Quantum bond vibrations in a C₂₀H₁₆ skeleton with one four-membered ring, one six-membered ring and one seven-membered ring

In a Su–Schrieffer–Heeger model without Coulomb terms, 20 π electrons in all, each of spin ½, move on 20 carbon atoms, bonded along 1–2–3–4–5–6–7–8–9–10–11–6, 5–20–19–18–17–7, 8–16–17, 10–12–13–14–15. The one-electron matrix h has −t on each of the 22 bonds, and each t is the coordinate of its own untruncated oscillator, with the potential (t − 1)²/κ and the quantum ω. In units of an unstrained bond's hopping, κ = 0.6 and ω = 0.2. Enclose the ground energy E, counted from the free oscillators' zero-point energy.

Bounds are rounded outwards (lower ones down, upper ones up), and both terms of a bond's energy are rounded so as to lower it. The tables' gaps come from the printed numbers.

At t = 1, det(x + h) = x²⁰ − 22x¹⁸ + 199x¹⁶ − 966x¹⁴ − 2x¹³ + 2748x¹² + 20x¹¹ − 4687x¹⁰ − 76x⁹ + 4701x⁸ + 138x⁷ − 2606x⁶ − 122x⁵ + 707x⁴ + 46x³ − 72x² − 6x + 1. The occupied Hückel levels are −2.542, −1.972, −1.933, −1.569, −1.529, −1.258, −0.953, −0.670, −0.452, −0.087, which give −25.930. A Lewis structure that doubles 1–2, 3–4, 5–20, 6–11, 7–17, 8–16, 9–10, 12–13, 14–15, 18–19, at t = 1.6, gives E ≤ −10·2.6 = −26.

At any geometry the electrons' energy is at least −tr|X|, with X = h − μ, and tr|X| ≤ tr(A + XA⁻¹X)/2 for every matrix A > 0. That is quadratic in the t's, so H lies above a set of softened harmonic oscillators. For μ = 0 and a diagonal A, each atom adds −A/2. A bond gains −ct², with c the mean of 1/A on its two atoms, and its ground energy is −c/(1 − κc) + (ω/2)(√(1 − κc) − 1).
A = 2.1, as in McClelland's bound, gives E ≥ −20·1.05 − 22(0.6667 + 0.0155) = −36.0084. Better, take A = 1.5 on the two atoms with one bond, 2 on the twelve atoms with two bonds and 2.4 on the six atoms with three bonds:
two bonds of type 1–2: c = 7/12, 1 − κc = 13/20, energy −0.8975 − 0.0194
six bonds of type 2–2: c = 1/2, 1 − κc = 7/10, energy −0.7143 − 0.0164
ten bonds of type 2–3: c = 11/24, 1 − κc = 29/40, energy −0.6322 − 0.0149
four bonds of type 3–3: c = 5/12, 1 − κc = 3/4, energy −0.5556 − 0.0134
So E ≥ −(2·1.5 + 12·2 + 6·2.4)/2 − 2·0.9169 − 6·0.7307 − 10·0.6471 − 4·0.569 = −35.665.

From above, relaxing the bonds to t = 1 + κp, with p the bond order, moves the levels to −3.34, −2.66, −2.58, −2.19, −2.11, −1.72, −1.32, −1.05, −0.77, −0.28, at an elastic cost of 5.108. From the unrounded levels, that determinant gives E ≤ −30.924, and mixing in states with one phonon and one electron–hole pair gives E ≤ −31.046 (40 ms). The unrounded levels' HOMO–LUMO gap goes from 0.283 to 0.693. The tables give upper minus lower bound relative to the upper bound's gain over Hückel, here 5.116. The choice A = |X|, with μ at the Fermi level, makes the inequality exact at one geometry. At the relaxed one its diagonal is 1.40, 1.91, 1.75, 1.78, 2.03, 2.12, 1.87, 2.04, 1.73, 2.13, 1.69, 1.76, 1.78, 1.91, 1.42, 1.47, 2.00, 1.73, 1.79, 1.72. The first two rows are worked above, and the last bound is a separate certificate with a full matrix A.
A | E ≥ | gap
a number | −36.0084 | 97%
by number of bonds | −35.665 | 90%
|X| with every t ≈ 1.35 | no bound: the oscillators are unstable | undefined
|X| at the relaxed geometry | no bound: the oscillators are unstable | undefined
optimized (40 ms) | −31.573 | 10%

The optimized A leaves frequencies of 0.40 to 0.87 times ω. Against the determinant it loses 0.649, 6.4% of that in the potential's minimum and 93.6% in zero-point energy, while the phonon admixture gains 0.122. Uncertified:
bonds | Hückel p | relaxed t | mean t in the lower bound
1–2 | 0.86 | 1.54 | 1.53
2–3 | 0.50 | 1.25 | 1.26
3–4 | 0.76 | 1.49 | 1.47
4–5 | 0.50 | 1.26 | 1.28
5–6 | 0.42 | 1.22 | 1.23
5–20 | 0.64 | 1.43 | 1.39
6–7 | 0.63 | 1.40 | 1.37
6–11 | 0.55 | 1.33 | 1.34
7–8 | 0.51 | 1.32 | 1.29
7–17 | 0.27 | 1.11 | 1.15
8–9 | 0.69 | 1.44 | 1.41
8–16 | 0.35 | 1.15 | 1.21
9–10 | 0.53 | 1.31 | 1.32
10–11 | 0.65 | 1.41 | 1.38
10–12 | 0.45 | 1.23 | 1.24
12–13 | 0.79 | 1.51 | 1.49
13–14 | 0.48 | 1.24 | 1.25
14–15 | 0.87 | 1.55 | 1.54
16–17 | 0.67 | 1.48 | 1.39
17–18 | 0.57 | 1.29 | 1.33
18–19 | 0.68 | 1.46 | 1.41
19–20 | 0.61 | 1.31 | 1.35

one change | range of relaxed t | E ≥, relaxed A | E ≥, optimized A | E ≤ | gap
ω = 0.03 | as above | unstable | −31.029 | −30.944 | 1.7%
ω = 0.3 | as above | unstable | −31.869 | −31.098 | 15%
ω = 0.5 | as above | unstable | −32.426 | −31.189 | 24%
ω = 1 | as above | unstable | −33.686 | −31.369 | 43%
κ = 0.1 | 1.03 to 1.09 | −26.905 | −26.898 | −26.775 | 15%
κ = 0.2 | 1.05 to 1.18 | −27.866 | −27.847 | −27.623 | 13%
κ = 0.3 | 1.07 to 1.27 | −28.817 | −28.786 | −28.473 | 12%
κ = 1.2 | 1.16 to 2.13 | unstable | −37.123 | −36.317 | 7.8%
κ = 1.5 | 1.19 to 2.43 | unstable | −39.914 | −39.012 | 6.9%